The mixture A₂B in a three-dimensional trap, with Gaussian forces

Two bosons A of mass 3 and one particle B of mass 2 move in ℝ³, each with p²/2m + ½mx² (ħ = ω = 1). A pair at distance r has V = 2 exp(−r²/4) for AA and V = −2 exp(−r²/4) for AB. E is the ground-state energy.

Bounds, including those on the pairs' levels, are rounded outwards (lower ones down, upper ones up). The gap and percentages come from the printed numbers.

The total mass is 6 + 2 = 8. Post's identity makes H − 3/2 a sum of pair terms ½wp² + ½kr² + V, with k = mm′/8 and w = (m + m′)²/(8mm′). Bazley's projection certifies their levels.
pair | number | k | w | √(wk) | first order | level ≥
AA | 1 | 9/8 | 1/2 | 0.7500 | 1.1250 + 1.5871 | 2.6466
AB | 2 | 3/4 | 25/48 | 0.6250 | 0.9375 − 1.5057 | −0.6337
So E ≥ 1.5 + 2.6466 − 2 × 0.6337 = 2.8792.

The internal kinetic energy of A₂ can be reshared, since any normalized mix of pᵢ − P/N, pⱼ − P′/N′ and two species' relative momentum is conjugate to r, with P and P′ their total momenta. A share s from N bosons of total mass M gives like pairs w = 4s/M, and n unlike pairs √w = Σ√(s(N − 1)²/Mn) + √((M + M′)²/8MM′n). A gives 0.4 (was 3/4) to AA and 0.6 (was 1/4) to AB (0.28 s to optimize).
pair | w, rounded down | √(wk) | first order | level ≥
AA | 0.4 × 2/3 ≥ 0.26666 | 0.5477 | 0.8216 + 1.6835 | 2.4432
AB | [√(0.6 × 1/12) + √(1/3)]² ≥ 0.64153 | 0.69365 | 1.0405 − 1.4640 | −0.4910
Now E ≥ 1.5 + 2.4432 − 2 × 0.4910 = 2.9612.

From above take exp(−½Σar²), with a = 0.82 for AA and 1 for AB. A pair has ⟨r²⟩ = (3/2)R and ⟨exp(−r²/4)⟩ = (1 + R/4)^(−3/2), where R is its resistance in a network of conductances a. Modes within A have stiffness 2 × 0.82 + 1 × 1 = 2.64. Energies are rounded up.
pair | R | (3/4)a(1/m + 1/m′) | (3/4)kR | ⟨V⟩ | all such pairs
AA | 2/2.64 ≈ 0.75758 | 0.41000 | 0.63921 | 1.54185 | 2.59106
AB | (1/2)/2.64 + 1/2.000 ≈ 0.6894 | 0.62500 | 0.38779 | −1.57559 | −1.12560
With the centre of mass, E ≤ 2.9655.

So 2.9612 ≤ E ≤ 2.9655. The gap 0.0043 is 0.092% of the trial state's Σ|⟨V⟩| = 4.69, and resharing closed 95% of Post's. Gaussians of the unrounded widths overshoot the reshared levels by totals of 0.0018 for AA and 0.0023 for AB, leaving 0.0002 for the trial state's extra kinetic energy and rounding. Attraction wins, as E is below the free 4.5.

Changing only AB gives:
V for AB | A's share to AB | Post | reshared | upper
2 exp(−r²/4) | 0.2 | 8.814 | 8.816 | 8.834
−exp(−r²/4) | 0.52 | 4.479 | 4.526 | 4.529
−4 exp(−r²/4) | 0.71 | −0.437 | −0.276 | −0.271